Bound states of a network with eleven attractive vertices and three leads

The wires are AB, BD, CK, DF, EG, EH, FJ, GH, GI, GL, IJ, JL of length 1; AC, BE, IK of length 2. Half-infinite leads start at C, I and J. A continuous ψ has the energy ∫ψ′² + Σαψ(vertex)², with α = −1 at A, B, C, D, E, F, G, H, I, K and L; α = 0 at J. Count the levels λ = −κ² below the continuum, and bound them.

Bounds on λ and κ are rounded outwards (lower ones down, upper ones up), and for the supersolution κ coth κℓ is rounded down and κ/sinh κℓ up. Percentages and factors come from the printed bounds, and are rounded up.

For given vertex values, named after the vertices, the least energy is approached with ψ linear on the wires and nearly constant on the leads:

A²/2 + 3B²/2 + C²/2 + D² + 3E²/2 + F² + 3G² + H² + 3I²/2 + 3J² + K²/2 + L² − 2AB − AC − 2BD − BE − 2CK − 2DF − 2EG − 2EH − 2FJ − 2GH − 2GI − 2GL − 2IJ − IK − 2JL
= (1/2)(A − 2B − C)² + (D − B − F)² + (H − E − G)² + (1/2)(E − B − 4G)² + (1/2)(K − 2C − I)² − 2(C + B/2 + I/2)² + (L − G − J)² − (3/2)(B + 2F/3 + 4G/3 − I/3)² + (2/3)(F + 2G − I/2 − 3J/2)² − 7(G + I/7 − J/7)² + (23/14)(I − J)² − J².

With four negative squares, there are exactly four negative levels.

Cutting every wire at its midpoint lowers all levels, and forcing ψ = 0 at a vertex's neighbours raises the lowest. Either way, each attractive vertex is left at the centre of a star, whose κ solves one equation.

vertex | cut star | pinned star
A, K | κ[tanh(κ/2) + tanh(κ)] = 1, κ ≤ 0.888 | unbound: Σ1/ℓ = 3/2 ≥ 1
B, E | κ[2 tanh(κ/2) + tanh(κ)] = 1, κ ≤ 0.745 | unbound: Σ1/ℓ = 5/2 ≥ 1
C | κ[1 + tanh(κ/2) + tanh(κ)] = 1, κ ≤ 0.562 | unbound: Σ1/ℓ = 3/2 ≥ 1
D, F, H, L | κ[2 tanh(κ/2)] = 1, κ ≤ 1.044 | unbound: Σ1/ℓ = 2 ≥ 1
G | κ[4 tanh(κ/2)] = 1, κ ≤ 0.723 | unbound: Σ1/ℓ = 4 ≥ 1
I | κ[1 + 2 tanh(κ/2) + tanh(κ)] = 1, κ ≤ 0.509 | unbound: Σ1/ℓ = 5/2 ≥ 1

So λ₁ ≥ −1.09. No pinned star binds, though the network does.

For given vertex values, the least energy plus κ²∫ψ² is a quadratic form. Its matrix Q has the diagonal α + κ×(leads) + Σκ coth κℓ and the off-diagonals −κ/sinh κℓ. At κ = 0.82, (κ coth κℓ, κ/sinh κℓ) is (1.214, 0.897) for ℓ = 1; (0.884, 0.331) for ℓ = 2. Rounded down and applied to (35, 37, 14, 50, 26, 42, 22, 31, 13, 16, 16, 24), Q gives

A: 1.098×35 − 0.897×37 − 0.331×14 = 0.607
B: 2.312×37 − 0.897×(35 + 50) − 0.331×26 = 0.693
C: 1.918×14 − 0.331×35 − 0.897×16 = 0.915
D: 1.428×50 − 0.897×(37 + 42) = 0.537
E: 2.312×26 − 0.331×37 − 0.897×(22 + 31) = 0.324
F: 1.428×42 − 0.897×(50 + 16) = 0.774
G: 3.856×22 − 0.897×(26 + 31 + 13 + 24) = 0.514
H: 1.428×31 − 0.897×(26 + 22) = 1.212
I: 3.132×13 − 0.897×(22 + 16) − 0.331×16 = 1.334
J: 4.462×16 − 0.897×(42 + 13 + 24) = 0.529
K: 1.098×16 − 0.897×14 − 0.331×13 = 0.707
L: 1.428×24 − 0.897×(22 + 16) = 0.186

Such a positive vector with no negative row (a supersolution) makes Q positive semidefinite, so λ₁ ≥ −0.6724. In general Q has one negative pivot for each level below −κ². Take the pivots from A to L.

At κ = 0.808 they are 1.08, 1.55, 1.74, 0.880, 2.17, 0.480, 3.45, 0.551, 2.66, 2.22, 0.482, 0.026, and at 0.807 the negative one is L's −0.0074, so −0.6529 ≤ λ₁ ≤ −0.6512.
At κ = 0.634 they are 0.874, 1.00, 1.16, 0.256, 1.16, −4.15, 3.13, 0.303, 1.84, 3.64, 0.246, 0.014, and at 0.633 the negative ones are F's −4.4 and L's −0.0025, so −0.4020 ≤ λ₂ ≤ −0.4006.
At κ = 0.553 they are 0.789, 0.743, 0.798, −0.521, 2.63, 2.23, 2.95, 0.081, −0.393, 4.05, 0.011, 0.194, and at 0.552 the negative ones are D's −0.54, I's −0.49 and L's −4.5, so −0.3059 ≤ λ₃ ≤ −0.3047.
At κ = 0.203 they are 0.541, −0.269, 3.27, 1.37, 1.62, 0.298, 2.43, −0.686, 1.99, −0.674, 3.66, 0.0056, and at 0.202 the negative ones are B's −0.27, H's −0.69, J's −0.70 and L's −0.0026, so −0.04121 ≤ λ₄ ≤ −0.04080.

Against those upper bounds, κ² of the deepest cut stars overstates the binding energies by at most 68%, a factor of 2.8, a factor of 3.6 and a factor of 27, and the supersolution, with κ set just above the numerical ground state's, overstates the first by at most 3.3%.

With R the inverse of the zero-energy form's matrix, changing one α by −1/Rᵥᵥ makes that form singular, and a level passes through zero.

vertex | α | Rᵥᵥ | the count becomes
A | −1 | −54/23 | 3 for α ≥ −31/54 ≈ −0.574
B | −1 | −1 | 3 for α ≥ 0
C | −1 | −8/23 | 3 for α ≥ 15/8 ≈ 1.88
D | −1 | −16/23 | 3 for α ≥ 7/16 ≈ 0.438
E | −1 | −25/23 | 3 for α ≥ −2/25 ≈ −0.0800
F | −1 | −62/23 | 3 for α ≥ −39/62 ≈ −0.629
G | −1 | −3/23 | 3 for α ≥ 20/3
H | −1 | −29/23 | 3 for α ≥ −6/29 ≈ −0.207
I | −1 | −9/23 | 3 for α ≥ 14/9 ≈ 1.56
J | 0 | −1 | 3 for α ≥ 1
K | −1 | −1 | 3 for α ≥ 0
L | −1 | −3/23 | 3 for α ≥ 20/3